Moment hierarchy for the transverse-field Ising ferromagnet on a bond-depleted triangular lattice, J = (−1, −1), h = 2

Spins 1/2 with Pauli matrices X, Y, Z sit on an infinite triangular lattice with 1/2 of its bonds removed. Its 2D cell has four sites (A1, A2, B1, B2), and B2(0,1) is B2 shifted by (0,1) cells. Each cell's six bonds form two symmetry classes:
class 1, J₁ = −1: A1–B1, A1–B2, A2–B1, A2–B2(0,1) (making chains)
class 2, J₂ = −1: A1–A2(−1,0), A1–A2(−1,−1) (making chains)
H = Σ J ZᵢZⱼ − h Σ Xᵢ counts each bond once, with h = 2. Bound the ground-state energy per site, e.

Bounds and proved ranges are rounded outwards (lower ends down, upper ends up). Gaps and percentages come from the printed numbers.

Let z₁, z₂ be the means of ⟨ZZ⟩ over each class and x(A), x(B) those of ⟨X⟩ over each letter's sites. Then e = −z₁ − 0.5 z₂ − x(A) − x(B). Squares give a first bound. Products are symmetrized, so that anticommuting strings cancel, and a string outside H is bounded by ±1.
Call A1 site 0 and B1, B2, A2(−1,0), A2(−1,−1) sites 1 to 4, with T₁ = Z₀Z₁+Z₀Z₂, T₂ = Z₀Z₃+Z₀Z₄ and T₃ = X₀. For V = −1.25 + 0.12 T₁ + 0.25 T₂ + T₃,
  0 ≤ V² = 1.5625 − 0.3 T₁ − 0.625 T₂ − 2.5 T₃ + 0.0144 T₁² + 0.06 T₁T₂ + 0.24 T₁T₃ + 0.0625 T₂² + 0.5 T₂T₃ + T₃².
On average T₁ = 2z₁, T₂ = 2z₂, T₃ = x(A), T₁² ≤ 4, T₁T₂ ≤ 4, T₁T₃ = 0, T₂² ≤ 4, T₂T₃ = 0 and T₃² = 1, so −0.6 z₁ − 1.25 z₂ − 2.5 x(A) ≥ −3.1101.
Call B1 site 0 and A1, A2 sites 1 to 2, with T₁ = Z₀Z₁+Z₀Z₂ and T₂ = X₀. For V = −1.25 + 0.38 T₁ + T₂,
  0 ≤ V² = 1.5625 − 0.95 T₁ − 2.5 T₂ + 0.1444 T₁² + 0.76 T₁T₂ + T₂².
On average T₁ = 2z₁, T₂ = x(B), T₁² ≤ 4, T₁T₂ = 0 and T₂² = 1, so −1.9 z₁ − 2.5 x(B) ≥ −3.1401.
Multiplying by 0.4 and 0.4 and adding gives e ≥ −2.5001.

Any state bounds e from above. These repeat a unit along the given cell vectors, perhaps with commuting or disjoint gates on top, so that interval arithmetic can evaluate them on the infinite lattice.
optimized unit | repeated by | e ≤
four unentangled spins | (1,0) (0,1) | −2.2018
four spins with 6 commuting gates exp(−iθSᶻSᶻ), one a bond, in local axes | (1,0) (0,1) | −2.2299
one 16-site cluster | (2,0) (0,2) | −2.2245
one 16-site cluster joined by two 4-site and one 3-site gate | (2,1) (0,2) | −2.2336

The matrix ⟨P†Q⟩ over any list of operators is positive semidefinite in every state. A ground state averaged over symmetries keeps its energy, so entries can be equated under translations and 4 point operations, and many vanish or coincide by spin symmetries and time reversal. Optimizing over the remaining entries, or moments, is a semidefinite program, whose dual certificate is verified in interval arithmetic. Lists are centred on A1 and B1, with 1 included, and reach is the sum of an operator's sites' distances from the centre, in bonds. For example, with A1, B1, A2(−1,0), B2 as sites 0 to 3, the matrix's real part includes
P \ Q | Z₀ | Z₁ | Z₂ | Z₃ | iY₀
Z₀ | 1 | z₁ | z₂ | z₁ | x(A)
Z₁ | z₁ | 1 | ⟨Z₁Z₂⟩ | ⟨Z₁Z₃⟩ | 0
Z₂ | z₂ | ⟨Z₁Z₂⟩ | 1 | ⟨Z₂Z₃⟩ | 0
Z₃ | z₁ | ⟨Z₁Z₃⟩ | ⟨Z₂Z₃⟩ | 1 | 0
iY₀ | x(A) | 0 | 0 | 0 | 1

rung | operators added (how many at each centre) | moments | e ≥ | relative gap to −2.2336 | uncertified z₁, z₂, x(A), x(B) | seconds
1 | X, Y, Z to reach 1 (15+9); H's own bond strings to reach 1 (4+2) | 30 | −2.3403 | 4.8% | 0.52, 0.59, 0.70, 0.82 | <0.1
2 | X, Y, Z to reach 2 (39+27); H's own bond strings to reach 3 (12+8) | 149 | −2.2855 | 2.3% | 0.51, 0.59, 0.67, 0.81 | <0.1
3 | other Pauli strings on bonds to reach 1 (32+16) | 291 | −2.2634 | 1.3% | 0.47, 0.56, 0.68, 0.82 | 0.1
4 | products of spins two steps apart to reach 2 (126+63) | 1062 | −2.2554 | 0.98% | 0.46, 0.54, 0.69, 0.83 | 0.8
5 | three-spin products to reach 2 (162+27) | 1181 | −2.2536 | 0.90% | 0.46, 0.54, 0.69, 0.83 | 3
6 | X, Y, Z to reach 3 (75+63); other Pauli strings on bonds to reach 3 (96+64) | 3961 | −2.2447 | 0.50% | 0.46, 0.55, 0.68, 0.83 | 19
Three-spin products live on connected triples.

Starting from rung 5's −2.2536, each group of operators is either dropped or extended by one shell, and the extensions' gains were used to choose rung 6:
operators | e ≥ if dropped | next reach (how many) | moments | e ≥ if extended
X, Y, Z | −2.2538 | 3 (75+63) | 2619 | −2.2461
H's own bond strings | −2.2543 | 5 (28+22) | 1910 | −2.2533
other Pauli strings on bonds | −2.2541 | 3 (96+64) | 2981 | −2.2517
products of spins two steps apart | −2.2572 | not run | – | –
three-spin products | −2.2554 | not run | – | –
Dropping products of spins two steps apart costs most, 0.0036 or 18% of that rung's gap. Of the extensions that were run, that of X, Y, Z gains most, 0.0075 or 38% of that rung's gap. Adding other Pauli strings on bonds gained 0.0221 at first, but only 0.0005 of that is lost by dropping them now.

Rung 6 raises the −2.5001 worked out above to −2.2447, with a separate certificate that isn't printed. So −2.2447 ≤ e ≤ −2.2336, which is 0.0318 to 0.0429 below the unentangled state's −2.2018. Quantum Monte Carlo on 896 sites at temperature 1/10 gives an uncertified −2.2348 ± 0.0005. Minimizing and maximizing a mean under rung 5 and e ≤ −2.2336 bounds it too.
symmetry-averaged mean | rung 6, uncertified | best trial state | proved range
z₁ | 0.464 | 0.479 | 0.296 to 0.607
z₂ | 0.554 | 0.579 | 0.321 to 0.730
x(A) | 0.678 | 0.651 | not run
x(B) | 0.825 | 0.814 | 0.710 to 0.926
ZZ on A1–B1(−1,0) (2 steps) | 0.393 | not run | 0.170 to 0.573
ZZ on A1–B1(−1,−1) (2 steps) | 0.391 | not run | 0.170 to 0.573
ZZ on A1–A1(1,0) (3 steps) | 0.501 | not run | 0.186 to 0.734
ZZ on A1–B1(0,−1) (3 steps) | 0.382 | not run | not run
ZZ on A1–A2(−2,0) (4 steps) | 0.500 | not run | not run

At other values of h, rung 5 and a state with commuting gates, its repeating unit and angles chosen afresh for each row, give these bounds, beside the rung's uncertified means:
h | e ≥ | e ≤ | relative gap | z₁ | z₂ | x(A) | x(B) | ZZ on A1–B1(−1,0)
0.5 | −1.5468 | −1.5467 | 0.0065% | 0.96 | 0.98 | 0.13 | 0.25 | 0.96
1 | −1.6865 | −1.6855 | 0.059% | 0.85 | 0.92 | 0.28 | 0.47 | 0.85
1.5 | −1.9205 | −1.9136 | 0.36% | 0.68 | 0.79 | 0.46 | 0.67 | 0.65
2.5 | −2.6731 | −2.6402 | 1.2% | 0.28 | 0.31 | 0.86 | 0.93 | 0.17
3 | −3.1349 | −3.1188 | 0.52% | 0.20 | 0.21 | 0.93 | 0.96 | 0.09
4 | −4.0968 | −4.0910 | 0.14% | 0.13 | 0.14 | 0.96 | 0.98 | 0.04